Bounds on the charge gap of a seven-site cluster with 18 bonds in the Hubbard model

The seven sites have one orbital each, and the 18 bonds are 1–2–…–7, 1–3, 1–4, 1–5, 1–7, 2–5, 2–6, 2–7, 3–6, 3–7, 4–6, 4–7 and 5–7. The Hamiltonian is H = −t Σ hᵢⱼ + U Σ nᵢ↑nᵢ↓, where hᵢⱼ = Σσ (c†ᵢσ cⱼσ + h.c.) hops along a bond. Here t = −1 and U = 3, so energies are in units of |t|.

E(N) is the lowest energy of this finite lattice model with N electrons and any spin. We bound Δ = E(8) + E(6) − 2E(7).

Bounds are rounded outwards (lower ones down, upper ones up, after a tiny safety margin that can shift even round values). Differences and percentages come from the printed numbers.

The one-electron levels are −2 (twice), −1.162, 0 (three times) and 5.162, so seven free electrons leave an open shell, with one in the three orbitals at 0.

energy | N = 6 | N = 7 | N = 8 | second difference
free electrons | −10.324 | −10.324 | −10.324 | 0.000
least interaction energy | 0 | 0 | 3 | 3
best determinant found (upper bounds) | −6.322 | −5.265 | −4.136 | 0.072
Lanczos vector (upper bounds) | −7.045 | −5.793 | −4.463 | 0.078

The Lanczos vectors have spins 0, 1/2 and 0. To prove Δ > 0, lower bounds on E(6) and E(8) must add up to more than 2×(−5.793) = −11.586. For each N we minimize ⟨H⟩ over moments for which ⟨A†B⟩ is a positive semidefinite matrix and ⟨A†(Σnᵢ − N)⟩ = 0, averaging over the 48 permutations of the sites that preserve H, and verify the dual solution in interval arithmetic. For N = 7 every multiplet has a member with total Sᶻ = ½, so that is fixed too. Rung 0 draws A and B from 1, cᵢσ, nᵢ, nᵢ↑nᵢ↓, cᵢ↑cᵢ↓ and the spins Sᵢ, and each later rung adds a family, all together with adjoints, spin-rotated images and i ↔ j.

rung | added | most moments | seconds | E(6) ≥ | E(7) ≥ | E(8) ≥ | Δ ≥ | Δ ≤
0 | – | 39 | 0.1 | −9.501 | −9.501 | −7.325 | −5.240 | 7.494
1 | nᵢ↓cᵢ↑ on the 7 sites | 53 | 0.1 | −7.943 | −7.270 | −5.790 | −2.147 | 3.032
2 | Sᶻᵢcⱼ↑ + S⁻ᵢcⱼ↓ on the 18 bonds | 136 | 0.2 | −7.508 | −6.665 | −5.382 | −1.304 | 1.822
3 | Sᶻᵢcₖ↑ + S⁻ᵢcₖ↓ on the 3 pairs i, k two bonds apart | 158 | 0.3 | −7.148 | −6.169 | −4.817 | −0.379 | 0.830
4 | nᵢcⱼ↑ on the 18 bonds | 262 | 0.8 | −7.120 | −6.130 | −4.777 | −0.311 | 0.752
5 | c†c and cc on all 21 pairs (the D, Q and G conditions) | 300 | 1.2 | −7.108 | −6.041 | −4.693 | −0.215 | 0.574
6 | c†ⱼ↓cᵢ↑cᵢ↓ on the 18 bonds | 411 | 2.0 | −7.087 | −5.980 | −4.621 | −0.122 | 0.452

No rung decides the sign of Δ, which the trial states put at 0.078. The last brackets on the three energies are 0.042, 0.187 and 0.158 wide, which makes that on Δ 0.574 wide, or 736% of the trial states' |Δ|.

Rung 6 gives these bounds when it is told less about the sector.

rung 6 with | E(6) ≥ | E(7) ≥ | E(8) ≥ | Δ ≥ | Δ ≤
no condition on Sᶻ | −7.087 | −6.011 | −4.621 | −0.122 | 0.514
only ⟨Σnᵢ⟩ = N | −7.088 | −6.019 | −4.632 | −0.134 | 0.530

These are some of the last rung's uncertified moments, with the symmetry-averaged trial states' in brackets.

moment | N = 6 | N = 7 | N = 8
⟨n₁⟩ | 0.802 (0.775) | 0.956 (0.929) | 1.096 (1.078)
⟨n₇⟩ | 1.186 (1.349) | 1.261 (1.428) | 1.423 (1.531)
Σ⟨nᵢ↑nᵢ↓⟩ | 0.610 (0.732) | 0.972 (1.162) | 1.589 (1.714)

Around other electron numbers, rung 6 gives:

N | E(N) ≥ | E(N) ≤ | Δ ≥ | trial Δ | Δ ≤
3 | −5.374 | −5.372 | – | – | –
4 | −6.677 | −6.668 | 0.244 | 0.248 | 0.266
5 | −7.718 | −7.716 | 1.668 | 1.719 | 1.723
6 | −7.087 | −7.045 | 0.392 | 0.581 | 0.665
7 | −5.980 | −5.793 | −0.122 | 0.078 | 0.452
8 | −4.621 | −4.463 | −0.068 | 0.122 | 0.438
9 | −3.014 | −3.011 | 1.046 | 1.207 | 1.213
10 | −0.355 | −0.352 | 0.037 | 0.041 | 0.047
11 | 2.347 | 2.348 | – | – | –